Stability against breakup of charges (+3, −3, −3, +4) of masses (10, 1.5, 1.5, 1) in a plane

Four point charges move in a continuous plane, with H = Σ pᵢ²/2mᵢ + Σᵢ<ⱼ qᵢqⱼ/rᵢⱼ and ħ = 1. Particles 1 to 4 have charges +3, −3, −3, +4 and masses 10, 1.5, 1.5, 1. E is the bottom of the spectrum, at zero total momentum, with identical particles symmetric in space. Labels such as 12 name groups of particles. Is there a bound state, and by how much?

All bounds are rounded outwards (lower ones down, upper ones up), with T and the required −V rounded up. Percentages come from the printed numbers and, except the first trial function's, are rounded down.

By the HVZ theorem the continuum starts at the lowest breakup into two fragments. A trial energy proves binding only against lower bounds on those. A fragment with no attraction counts as 0, and a pair with attraction −g/r and ν = 1/mᵢ + 1/mⱼ has −2g²/ν. Triples are bounded below by a verified local energy (Barta) or by their pairs. Upper bounds come from Gaussians or from their own breakups. Rounded outwards:
12, 13: g = 9, ν = 23/30, energy [−211.31, −211.30]
24, 34: g = 12, ν = 5/3, energy −172.8
123: [−237.91, −235.63], at least 11% below its pair 12
124, 134: [−215.53, −214.10], at least 1.3% below its pair 12
234: [−226.87, −225.41], at least 30% below its pair 24

The breakups, up to symmetry, are:
fragments | their charges | energy
12 + 34 | 0, +1 | [−384.11, −384.10]
123 + 4 | −3, +4 | [−237.91, −235.63]
234 + 1 | −2, +3 | [−226.87, −225.41]
124 + 3 | +4, −3 | [−215.53, −214.10]
14 + 23 | +7, −6 | 0
The lowest is 12 + 34.

A first trial function is exp(−Σ aᵢⱼrᵢⱼ²), with a₁₂ = a₁₃ = 99, a₂₄ = a₃₄ = 33 and the rest zero. Its kinetic energy is Σaν ≈ (2 × 99 × 23/30 + 2 × 33 × 5/3) ≈ 262. Each ⟨1/r⟩ is √(2π/Ω), where Ω is the pair's resistance in a network of conductances aᵢⱼ: Ω₁₂ = Ω₁₃ = 0.008838, Ω₁₄ = 0.02020, Ω₂₃ = 0.01515, Ω₂₄ = Ω₃₄ = 0.01894. The potential energy is −18 × 26.66 + 12 × 17.64 + 9 × 20.36 − 24 × 18.21 ≈ −522. The total, about −260, is 32% short of −384.11.

Sums of such Gaussians, symmetrized and with every aᵢⱼ locally optimized as a random search adds terms, under a growing cap on their widths, give in ball arithmetic the upper bounds U. Margins are relative, and rounded down.
Gaussians | U | margin below −384.11 | seconds
1 | −310 | −19.3% | 0.02
3 | −380 | −1.08% | 0.07
8 | −409 | 6.47% | 0.2
20 | −418.76 | 9.02% | 0.8
60 | −420.78 | 9.54% | 1.9
200 | −420.95 | 9.59% | 9.7

U first passes −384.11 with eight Gaussians. The system is bound, by at least 36.8. A separate splitting of H into triples gives E ≥ −496.8, so the binding energy is at most 113.

In the last trial state (⟨1/r⟩ is rounded so as to raise the energy, and ⟨r⟩ is uncertified):
pairs | qᵢqⱼ | ⟨1/r⟩ | ⟨r⟩ | ⟨r⟩ of the pair alone
12, 13 | −9 | 34.368 | 0.0645 | 0.0426
14 | +12 | 15.393 | 0.0986 | –
23 | +9 | 16.866 | 0.0947 | –
24, 34 | −12 | 23.323 | 0.0851 | 0.0694
Its potential energy is thus V ≤ −841.86, and its kinetic energy is found to be T ≤ 311.87/m₁ + 204.14/m₂ + 204.14/m₃ + 117.59/m₄. For other masses the same state, best dilated, gives E ≤ −V²/(4T). That proves binding if it's below each breakup whose fragments don't have opposite charges, since a 1/r tail binds any that do. For example:
change | T | E ≤ | those breakups ≥ | verdict
m₁ × 0.8 | 428.77 | −413.2 | −377.5 (12 + 34) | bound
m₁ × 1.25 | 414.73 | −427.2 | −389.8 (12 + 34) | bound
m₂ × 0.8 | 454.99 | −389.4 | −368.4 (13 + 24) | bound
m₂ × 1.25 | 393.75 | −449.9 | −428.6 (12 + 34) | bound
m₄ × 0.8 | 450.37 | −393.4 | −361.6 (12 + 34) | bound
m₄ × 1.25 | 397.45 | −445.7 | −407.7 (12 + 34) | bound
m₂ and m₃ × 0.8 | 489.02 | −362.3 | −330.7 (12 + 34) | bound
m₂ and m₃ × 1.25 | 366.53 | −483.4 | −443.7 (12 + 34) | bound
At the original masses it's enough that −V ≥ 804.24 > √(4 × 420.97 × 384.11). The repulsions add up to at most 336.6 and can only raise thresholds, so they could all be 11% stronger.